Choosing N-representability conditions beyond P, Q and G: two C–C σ bonds and one C–H σ bond of bicyclo[1.1.1]pentane with its C4–H11 bond stretched to 1.95 Å

Bicyclo[1.1.1]pentane (C₅H₈, SMILES C1C2CC1C2, with its heavy atoms numbered from the left), with its C4–H11 bond stretched from 1.08 to 1.95 Å. Bond lengths in Å: C3–C4, C1–C4 1.54. We keep 6 electrons in 6 localized RHF/6-31G* orbitals, and freeze the other 32. Filled in the mean field: 1 = σ(C4–H11), 2 = σ(C1–C4), 3 = σ(C3–C4). Empty: 4 = σ*(C1–C4), 5 = σ*(C3–C4), 6 = σ*(C4–H11).

H = Σ h_pq E_pq + ½ Σ (pq|rs)(E_pq E_rs − δ_qr E_ps), where E_pq = a_p†a_q + b_p†b_q, and a and b annihilate up and down electrons. Our bounds are for this finite model, defined by these rounded integrals, with h_pq = h_qp, (pq|rs) = (qp|rs) = (rs|pq) and all others zero. Repulsion integrals under 15 were replaced by their mean field. All energies are in millihartree.
h11 = −2125, h22 = −2796, h33 = −2796, h44 = −1914, h55 = −1914, h66 = −2044, h12 = −50, h13 = −50, h14 = 51, h15 = 51, h16 = −409, h23 = −175, h24 = 312, h25 = 58, h26 = 6, h34 = 58, h35 = 312, h36 = 6, h45 = 35, h46 = 11, h56 = 11
(11|11) = 475, (11|22) = 314, (11|33) = 314, (11|44) = 313, (11|55) = 313, (11|66) = 472, (22|22) = 682, (22|33) = 403, (22|44) = 613, (22|55) = 404, (22|66) = 380, (33|33) = 682, (33|44) = 404, (33|55) = 613, (33|66) = 380, (44|44) = 604, (44|55) = 404, (44|66) = 381, (55|55) = 604, (55|66) = 381, (66|66) = 521
(14|14) = 15, (15|15) = 15, (16|16) = 157, (23|23) = 15, (24|24) = 150, (25|25) = 17, (26|26) = 20, (34|34) = 17, (35|35) = 150, (36|36) = 20, (45|45) = 19, (46|46) = 22, (56|56) = 22
(11|12) = 20, (11|13) = 20, (11|16) = −16, (11|24) = −65, (11|26) = 23, (11|35) = −65, (11|36) = 23, (22|14) = −37, (22|16) = 114, (22|23) = 20, (22|24) = −15, (22|26) = −21, (22|34) = −29, (22|35) = −83, (22|36) = −15, (22|56) = 35, (33|15) = −37, (33|16) = 114, (33|23) = 20, (33|24) = −83, (33|25) = −29, (33|26) = −15, (33|35) = −15, (33|36) = −21, (33|46) = 35, (44|14) = −30, (44|16) = 115, (44|26) = −17, (44|34) = −21, (44|35) = −89, (44|56) = 30, (55|15) = −30, (55|16) = 115, (55|24) = −89, (55|25) = −21, (55|36) = −17, (55|46) = 30, (66|12) = 18, (66|13) = 18, (66|16) = 28, (66|24) = −93, (66|26) = 15, (66|35) = −93, (66|36) = 15
(12|24) = −22, (12|26) = 15, (13|35) = −22, (13|36) = 15, (16|24) = −42, (16|35) = −42, (16|46) = 15, (16|56) = 15, (24|35) = 45, (25|45) = −16, (26|46) = −17, (34|45) = −16, (36|56) = −17

How cheaply can we bound the energy E of the lowest singlet to within 0.3? The variational 2-RDM (two-electron reduced density matrix) lower bound, or bootstrap, is a semidefinite program. Its unknowns are the one- and two-body moments (expectation values), and it minimizes ⟨H⟩ under conditions that the true state meets. The moments that it finds, the minimizer, need not be those of any state. They can be taken real, and averaged over spin rotations. We start with the sum rules ⟨N⟩ = 6, ⟨E_pq N⟩ = 6⟨E_pq⟩ and ⟨S²⟩ = 0, and with ⟨O†O⟩ ≥ 0 for every O that removes two electrons (the P condition), adds two (Q) or moves one (G). At each step we try further conditions, going on to larger ones, up to a limit, if none gains much. We shortlist them by their results, and from that list keep the cheapest that meets the target, or else the cheapest that gains at least nine tenths as much as the best.

For orbital 1, say, α1 = a1†a1, β1 = b1†b1, α1′ = 1 − α1, n1 = E11, m1 = 2 − n1, and z1 projects on zero occupation. A configuration lists the number of electrons in each orbital. The upper bound comes from a trial state, here the lowest singlet eigenvector, at −9573.815. Its main configurations, with their weights rounded down, are 222000 92.9%, 022002 4.8%, 202200 0.72%, 220020 0.72%, 112101 0.13%, 121011 0.13%. Numbers are computed in floating point unless they are called proved. Proved bounds are rounded outwards. Unproved energies and gains can be off by 1 in their last digit, as we round them so that they add up. Working uses the printed numbers, an expectation value given without working uses the unrounded moments, and a 0 may be a small number rounded.

Step 1. P, Q and G give −9576.993, which leaves a gap of 3.178. We show a few of the moments, rounded, in units of 10⁻⁴. We mostly pick ones that differ a lot from the trial state's, or that a test below depends on.
moment | meaning | trial state | minimizer
z1 | σ(C4–H11) empty | 504 | 516
m1m2 | holes in σ(C4–H11) times holes in σ(C1–C4) | 36 | 125
m1m3 | holes in σ(C4–H11) times holes in σ(C3–C4) | 36 | 125
m1n6 | holes in σ(C4–H11) times electrons in σ*(C4–H11) | 2027 | 2071
E42² | a pair from σ(C1–C4) to σ*(C1–C4) | −1754 | −1823
E64² | a pair from σ*(C1–C4) to σ*(C4–H11) | 51 | 177
E41E64 | electrons from σ(C4–H11) to σ*(C1–C4) and from σ*(C1–C4) to σ*(C4–H11) | 0 | 31
Against the trial state, the minimizer changes the terms of H that move no electrons by +5.05. Among the others, it saves most on moving a pair from σ(C1–C4) to σ*(C1–C4) (−1.04), then a pair from σ(C3–C4) to σ*(C3–C4) (−1.04), then two electrons from σ(C4–H11) and σ(C1–C4) to σ*(C1–C4) and σ*(C4–H11) (−0.73).
With K = n4 + n5 + n6 electrons excited, ⟨K(K − 1)⟩/⟨K⟩ would be 1 for double excitations alone. It is 1.06 in the trial state and 1.38 in the minimizer, whose excitations come in larger bunches.

To find the numbered tests, we scan thousands of simple inequalities at the minimizer, and pick a few that it breaks, favouring short ones with a large estimated gain.

Erdahl's T1 condition is ⟨O†O + OO†⟩ ≥ 0 for any sum O of products of three annihilators. The three-body terms cancel.
(1) This tests the amplitude for moving a pair from σ*(C1–C4) to σ*(C4–H11) with the T1 operators u = a1a6b6, v = a1a4b4 and w = a1a5b5, writing (u,v) for ⟨u†v + vu†⟩.
(u,u) = ⟨α1α6β6 + α1′α6′β6′⟩ = ⟨α1′ − α1′α6 − α1′β6 + α6β6⟩ = 529 − 523 − 512 + 512 = 6
(v,v) = ⟨α1α4β4 + α1′α4′β4′⟩ = ⟨α1′ − α1′α4 − α1′β4 + α4β4⟩ = 529 − 34 − 33 + 96 = 558
(w,w) = ⟨α1α5β5 + α1′α5′β5′⟩ = ⟨α1′ − α1′α5 − α1′β5 + α5β5⟩ = 529 − 34 − 33 + 96 = 558
(u,v) = ⟨a6†b6†b4a4⟩ = 88
(u,w) = ⟨a6†b6†b5a5⟩ = 88
(v,w) = ⟨a5†b5†b4a4⟩ = 37
For O = 9u − v − w, (O,O) = 81(6) + 558 + 558 − 18(88) − 18(88) + 2(37) = −1492, which is impossible. The trial state gives 603. Mixing in 1492/2095 ≈ 71% of the trial state would repair it, so alone it can close at most that much of the gap.

T2 is like T1, but for products of a creator followed by two annihilators.
(2) This tests the amplitude for moving an electron from σ(C4–H11) to σ*(C4–H11) with the T2 operators u = b1†a1a6, v = b4†a1a4 and w = b5†a1a5.
(u,u) = ⟨α1β1′α6 + α1′β1α6′⟩ = ⟨α1′ − α1′β1′ − α1′α6 + β1′α6⟩ = 529 − 516 − 523 + 512 = 2
(v,v) = ⟨α1α4β4′ + α1′α4′β4⟩ = ⟨α4 − α1′α4 + α1′β4 − α4β4⟩ = 111 − 34 + 33 − 96 = 14
(w,w) = ⟨α1α5β5′ + α1′α5′β5⟩ = ⟨α5 − α1′α5 + α1′β5 − α5β5⟩ = 111 − 34 + 33 − 96 = 14
(u,v) = ⟨−a6†b4†b1a4⟩ = −9
(u,w) = ⟨−a6†b5†b1a5⟩ = −9
(v,w) = ⟨−a4†b5†b4a5⟩ = −2
For O = 2u + v + w, (O,O) = 4(2) + 14 + 14 + 4(−9) + 4(−9) + 2(−2) = −40, which is impossible. The trial state gives 34.

Braces limit O to some orbitals. Three sets in braces give the orbitals for each of O's three factors. Doublet or quartet limits O to that spin. We can ask that a few orbitals have a positive reduced density matrix, with only the electron numbers and spins that the other orbitals can complete. Its higher moments are new unknowns, shared with any other condition on those orbitals.
A condition's cost is its number of Lagrange multipliers: one for an equation or inequality, and r(r + 1)/2 for each spin block with r rows, which makes 2034 for P, Q and G. Its least eigenvalue is that of its matrix at the current minimizer, in the moments' units, with a row for each distinct product of operators. Its gain is the rise in the bound when we add it and solve again. A density matrix has a row for each allowed state. Higher moments are chosen to make the least eigenvalue as large as possible, even where kept conditions share them.
To search for good orbitals for a type of condition, we estimate the gains of many choices, solve with up to three of the most promising, and list the best. Other candidates may just take the orbitals of a numbered test. In all we solve with 13 conditions, and list 7.
condition | cost | least eigenvalue | gain
(1) alone | 1 | – | 0.186
(2) with any coefficients | 6 | −7.4 | 0.070
T1 on {3,5}{1,5,6}{1,5,6} | 130 | −27 | 0.404
quartet T1 | 210 | −8.8 | 0.329
T1 on {1,3,5,6} | 220 | −32 | 0.541
density matrices of {1,2,4}, {1,5,6} and {3,5,6} | 315 | −1.8 | 0.595
T2 on {1,4,6} | 423 | −16 | 0.125
We keep T1 on {1,3,5,6}, and the gap falls to 2.637.

Step 2.
moment | meaning | trial state | minimizer
m1m2 | holes in σ(C4–H11) times holes in σ(C1–C4) | 36 | 137
m2n4 | holes in σ(C1–C4) times electrons in σ*(C1–C4) | 345 | 401
m2n6 | holes in σ(C1–C4) times electrons in σ*(C4–H11) | 43 | 141
E21² | a pair from σ(C4–H11) to σ(C1–C4) | 65 | 171
E42² | a pair from σ(C1–C4) to σ*(C1–C4) | −1754 | −1818
⟨K(K − 1)⟩/⟨K⟩ is 1.30, against 1.06 in the trial state.

(3) This tests the amplitude for moving a pair from σ(C4–H11) to σ(C1–C4) with the T2 operators u = a1†a2a4, v = b6†a2b4 and w = b2†b1a4.
(u,u) = ⟨α1′α2α4 + α1α2′α4′⟩ = ⟨α2′ − α1′α2′ + α1′α4 − α2′α4⟩ = 111 − 33 + 36 − 106 = 8
(v,v) = ⟨α2β4β6′ + α2′β4′β6⟩ = ⟨β4 − α2′β4 + α2′β6 − β4β6⟩ = 111 − 94 + 36 − 32 = 21
(w,w) = ⟨β1β2′α4 + β1′β2α4′⟩ = ⟨β1′ − β1′β2′ − β1′α4 + β2′α4⟩ = 531 − 33 − 37 + 94 = 555
(u,v) = ⟨a4†b6†b4a1⟩ = 10
(u,w) = ⟨a2†b2†b1a1⟩ = 85
(v,w) = 0
For O = 7u − 2v − w, (O,O) = 49(8) + 4(21) + 555 − 28(10) − 14(85) + 4(0) = −439, which is impossible. The trial state gives 516. So alone it can close at most 439/955 ≈ 46% of the gap.

(4) This tests the amplitude for moving a pair from σ(C4–H11) to σ(C1–C4) with the T1 operators u = a2b2a4, v = a1b1a4 and w = a3b3a4.
(u,u) = ⟨α2β2α4 + α2′β2′α4′⟩ = ⟨α4 + α2′β2′ − α2′α4 − β2′α4⟩ = 111 + 96 − 106 − 94 = 7
(v,v) = ⟨α1β1α4 + α1′β1′α4′⟩ = ⟨α4 + α1′β1′ − α1′α4 − β1′α4⟩ = 111 + 514 − 36 − 37 = 552
(w,w) = ⟨α3β3α4 + α3′β3′α4′⟩ = ⟨α4 + α3′β3′ − α3′α4 − β3′α4⟩ = 111 + 91 − 18 − 21 = 163
(u,v) = ⟨a2†b2†b1a1⟩ = 85
(u,w) = ⟨a3†b3†b2a2⟩ = 36
(v,w) = ⟨a3†b3†b1a1⟩ = 47
For O = 8u − v − w, (O,O) = 64(7) + 552 + 163 − 16(85) − 16(36) + 2(47) = −679, which is impossible. The trial state gives 448.

We solve with 17 conditions, and list 10.
condition | cost | least eigenvalue | gain
(3) alone | 1 | – | 0.061
(3) with any coefficients | 6 | −9.1 | 0.062
T1 on {4}{1,2,3}{1,2,3} | 51 | −13 | 0.223
density matrix of {2,3,4} | 105 | −1.1 | 0.245
T2 on {1,2,6}†{4}{1,2,4} | 141 | −18 | 0.101
T1 on {1,2,3,4} | 220 | −14 | 0.377
T1 on {1,2,4,6} | 220 | −32 | 0.502
density matrices of {1,2,4}, {2,3,4} and {2,4,6} | 315 | −1.2 | 0.590
density matrices of {1,2,4}, {1,5,6} and {3,5,6} | 315 | −1.2 | 0.225
T1 on {4,6}{2,3,6}{1,2,3,4} | 480 | −26 | 0.840
We keep T1 on {4,6}{2,3,6}{1,2,3,4}, and the gap falls to 1.797.

Step 3.
moment | meaning | trial state | minimizer
m2n5 | holes in σ(C1–C4) times electrons in σ*(C3–C4) | 24 | 79
m3n5 | holes in σ(C3–C4) times electrons in σ*(C3–C4) | 345 | 375
n4n5 | electrons in σ*(C1–C4) times electrons in σ*(C3–C4) | 19 | 72
E61² | a pair from σ(C4–H11) to σ*(C4–H11) | −4315 | −4352
E61E42 | electrons from σ(C4–H11) to σ*(C4–H11) and from σ(C1–C4) to σ*(C1–C4) | 731 | 807

(5) This tests the amplitude for moving an electron from σ*(C3–C4) to σ*(C4–H11) with the T1 operators u = a2a3a5, v = a2a5a6 and w = a2a3a6.
(u,u) = ⟨α2α3α5 + α2′α3′α5′⟩ = ⟨α5 + α2′α3′ − α2′α5 − α3′α5⟩ = 107 + 16 − 19 − 101 = 3
(v,v) = ⟨α2α5α6 + α2′α5′α6′⟩ = ⟨α2′ − α2′α5 − α2′α6 + α5α6⟩ = 105 − 19 − 22 + 13 = 77
(w,w) = ⟨α2α3α6 + α2′α3′α6′⟩ = ⟨α6 + α2′α3′ − α2′α6 − α3′α6⟩ = 528 + 16 − 22 − 15 = 507
(u,v) = ⟨a6†a3α2′ − a6†a3α5⟩ = −14 − (−1) = −13
(u,w) = ⟨a6†a5 − a6†a5α2′ − a6†a5α3′⟩ = −46 − 6 − (−6) = −46
(v,w) = ⟨−a5†a3α2′ + a5†a3α6⟩ = −(−3) + 17 = 20
For O = 14u + 2v + w, (O,O) = 196(3) + 4(77) + 507 + 56(−13) + 28(−46) + 4(20) = −533, which is impossible. The trial state gives 436.

(6) This tests the amplitude for moving a pair from σ*(C1–C4) to σ*(C3–C4) with the T2 operators u = b4†a3a5, v = b5†a3a4, w = b4†a3a6 and x = b4†a5a6.
(u,u) = ⟨α3β4′α5 + α3′β4α5′⟩ = ⟨α5 + α3′β4 − α3′α5 − β4α5⟩ = 107 + 20 − 101 − 20 = 6
(v,v) = ⟨α3α4β5′ + α3′α4′β5⟩ = ⟨α4 − α3′α4 + α3′β5 − α4β5⟩ = 108 − 18 + 87 − 20 = 157
(w,w) = ⟨α3β4′α6 + α3′β4α6′⟩ = ⟨α6 + α3′β4 − α3′α6 − β4α6⟩ = 528 + 20 − 15 − 24 = 509
(x,x) = ⟨β4′α5α6 + β4α5′α6′⟩ = ⟨β4 − β4α5 − β4α6 + α5α6⟩ = 108 − 20 − 24 + 13 = 77
(u,v) = ⟨−a5†b5†b4a4⟩ = −28
(u,w) = ⟨a6†a5 − a6†a5α3′ − a6†a5β4⟩ = −46 − (−6) − 7 = −47
(u,x) = ⟨a6†a3β4 − a6†a3α5⟩ = −12 − (−1) = −11
(v,w) = ⟨−a6†b5†b4a4⟩ = 2
(v,x) = 0
(w,x) = ⟨−a5†a3β4 + a5†a3α6⟩ = −4 + 17 = 13
For O = 12u + 2v + w + x, (O,O) = 144(6) + 4(157) + 509 + 77 + 48(−28) + 24(−47) + 24(−11) + 4(2) + 4(0) + 2(13) = −624, which is impossible. The trial state gives 531. So alone it can close at most 624/1155 ≈ 54% of the gap.

T2′ extends T2 by letting each of its two squares add its own single annihilators, on any of the same orbitals, to O.
We solve with 24 conditions, and list 12. From a long list like this one we also drop some at random, but never the best of all.
condition | cost | least eigenvalue | gain
(6) alone | 1 | – | 0.036
(5) with any coefficients | 6 | −2.6 | 0.026
T1 on {2,3,5,6} | 220 | −5.7 | 0.159
T2 on {2,4}†{2,5}{3,4,5} | 308 | −6.4 | 0.036
T2 on {4,5}†{3,5}{4,5,6} | 308 | −7.1 | 0.075
density matrices of {1,2,6}, {2,3,4} and {2,3,5} | 315 | −0.74 | 0.199
density matrices of {1,2,4}, {2,3,4} and {2,4,6} | 315 | −0.44 | 0.100
T1 on {2,5}{1,3,5}{2,3,6} | 396 | −8.1 | 0.149
density matrices of {1,2,6}, {1,4,6}, {2,3,4} and {2,3,5} | 420 | −0.74 | 0.234
density matrix of {2,3,5,6} | 860 | −0.39 | 0.444
T1 on {2,3,4,5,6} | 875 | −15 | 0.496
T2′ on {2,3,5}†{2,3}{2,3,5,6} | 1110 | −9.4 | 0.100
We keep T1 on {2,3,4,5,6}, and the gap falls to 1.301.

Step 4.
moment | meaning | trial state | minimizer
z1 | σ(C4–H11) empty | 504 | 513
m2n6 | holes in σ(C1–C4) times electrons in σ*(C4–H11) | 43 | 78
n4n6 | electrons in σ*(C1–C4) times electrons in σ*(C4–H11) | 41 | 72
E21m1 | an electron from σ(C4–H11) to σ(C1–C4), times holes in σ(C4–H11) | 6 | 15
E61E42 | electrons from σ(C4–H11) to σ*(C4–H11) and from σ(C1–C4) to σ*(C1–C4) | 731 | 800
Against the trial state, the minimizer changes the terms of H that move no electrons by +2.65. Among the others, it saves most on moving two electrons from σ(C4–H11) and σ(C1–C4) to σ*(C1–C4) and σ*(C4–H11) (−0.58), then two electrons from σ(C4–H11) and σ(C3–C4) to σ*(C3–C4) and σ*(C4–H11) (−0.54), then a pair from σ(C4–H11) to σ*(C4–H11) (−0.50).

(7) This tests the amplitude for moving a pair from σ(C4–H11) to σ(C1–C4) with the T2 operators u = b1†a1a6, v = b2†a1a6, w = b1†a1a4 and x = b1†a2a6.
(u,u) = ⟨α1β1′α6 + α1′β1α6′⟩ = ⟨α1′ − α1′β1′ − α1′α6 + β1′α6⟩ = 530 − 513 − 523 + 509 = 3
(v,v) = ⟨α1β2′α6 + α1′β2α6′⟩ = ⟨α1′ − α1′β2′ − α1′α6 + β2′α6⟩ = 530 − 17 − 523 + 20 = 10
(w,w) = ⟨α1β1′α4 + α1′β1α4′⟩ = ⟨α1′ − α1′β1′ − α1′α4 + β1′α4⟩ = 530 − 513 − 18 + 19 = 18
(x,x) = ⟨β1′α2α6 + β1α2′α6′⟩ = ⟨α2′ − β1′α2′ + β1′α6 − α2′α6⟩ = 103 − 17 + 509 − 19 = 576
(u,v) = ⟨b2†b1α1′ − b2†b1α6⟩ = 8 − 3 = 5
(u,w) = ⟨−a6†a4α1′ + a6†a4β1′⟩ = −(−37) + (−38) = −1
(u,x) = ⟨−a2†a1 + a2†a1β1′ + a2†a1α6⟩ = −6 + 8 + 6 = 8
(v,w) = ⟨−a6†b1†b2a4⟩ = −2
(v,x) = ⟨−a2†b2†b1a1⟩ = −51
(w,x) = ⟨a2†a6†a4a1⟩ = 70
For O = 8u − 6v + 3w − x, (O,O) = 64(3) + 36(10) + 9(18) + 576 − 96(5) + 48(−1) − 16(8) − 36(−2) + 12(−51) − 6(70) = −326, which is impossible. The trial state gives 301. So alone it can close at most 326/627 ≈ 52% of the gap.

A triangle inequality says that the probabilities of an occupation pattern on three spin orbitals and of its opposite have a nonnegative sum.
We solve with 23 conditions, and list 12.
condition | cost | least eigenvalue | gain
(7) alone | 1 | – | 0.013
density matrix of {1,4,6} | 105 | −0.37 | 0.036
T1 on {1,2,4,6} | 220 | −8.1 | 0.066
density matrices of {1,2,4}, {1,2,6}, {1,4,6} and {1,5,6} | 420 | −0.38 | 0.068
T2 on {1,4,6} | 423 | −3.3 | 0.023
all triangle inequalities | 440 | 0.96 | 0.000
density matrix of {1,2,4,6} | 860 | −0.36 | 0.195
density matrix of {2,3,5,6} | 860 | −0.16 | 0.142
T1 on {1,6}{1,2,3}{2,3,4,5,6} | 925 | −11 | 0.213
T2 on {1,2,4,6} | 2380 | −12 | 0.108
T2 on {1,2,3,4,5,6}†{4,6}{1,2,6} | 2676 | −8.0 | 0.123
all of T1 | 2695 | −13 | 0.522
We keep all of T1, and the gap falls to 0.779.

Step 5.
moment | meaning | trial state | minimizer
m2m3 | holes in σ(C1–C4) times holes in σ(C3–C4) | 22 | 38
m2n5 | holes in σ(C1–C4) times electrons in σ*(C3–C4) | 24 | 37
m3n4 | holes in σ(C3–C4) times electrons in σ*(C1–C4) | 24 | 37
E61E42 | electrons from σ(C4–H11) to σ*(C4–H11) and from σ(C1–C4) to σ*(C1–C4) | 731 | 804
E61E53 | electrons from σ(C4–H11) to σ*(C4–H11) and from σ(C3–C4) to σ*(C3–C4) | 731 | 804

We solve with 10 conditions, and list 6.
condition | cost | least eigenvalue | gain
T2 on {1,2,3} | 423 | 13 | 0.000
density matrix of {2,3,5,6} | 860 | −0.06 | 0.060
density matrices of {2,3,4,6} and {2,3,5,6} | 1720 | −0.07 | 0.117
T2 on {1,2,3,4,5,6}†{3,6}{1,2,6} | 2676 | −0.69 | 0.003
T2 on {1,2,3,4,6}†{1,6}{2,3,4,5,6} | 5595 | −7.9 | 0.161
T2′ on {1,2,3,4,5}†{1,4,5,6}{1,2,3,4,5,6} | 17363 | −10 | 0.564
We keep T2′ on {1,2,3,4,5}†{1,4,5,6}{1,2,3,4,5,6}, and the gap falls to 0.215.

These five additions cost 21633, and meet the target. Leaving out each addition in turn would lose 0.000, 0.000, 0.000, 0.071 and 0.564. So all of T1, the costliest that the target can spare, could now be dropped, which would save 2695 and leave a gap of 0.286. For comparison, P, Q and G would leave 0.779 with all of T1 at a cost of 2695, or 0.087 with all of T2′ at a cost of 30201.

For the conditions that we kept, the Lagrange multipliers write H as a constant plus terms with nonnegative expectation values (a sum-of-squares certificate, too long to print). Rounding them and the trial state, checking in exact arithmetic and rounding the result outwards proves −9574.031 ≤ E ≤ −9573.815.
Evaluating the certificate in the trial state shows where the remaining gap is, rounded so as to add up: 0.020 in P, 0.002 in Q, 0.088 in G, 0.018 in all of T1 and 0.087 in T2′ on {1,2,3,4,5}†{1,4,5,6}{1,2,3,4,5,6}. The other conditions have under 0.001 each.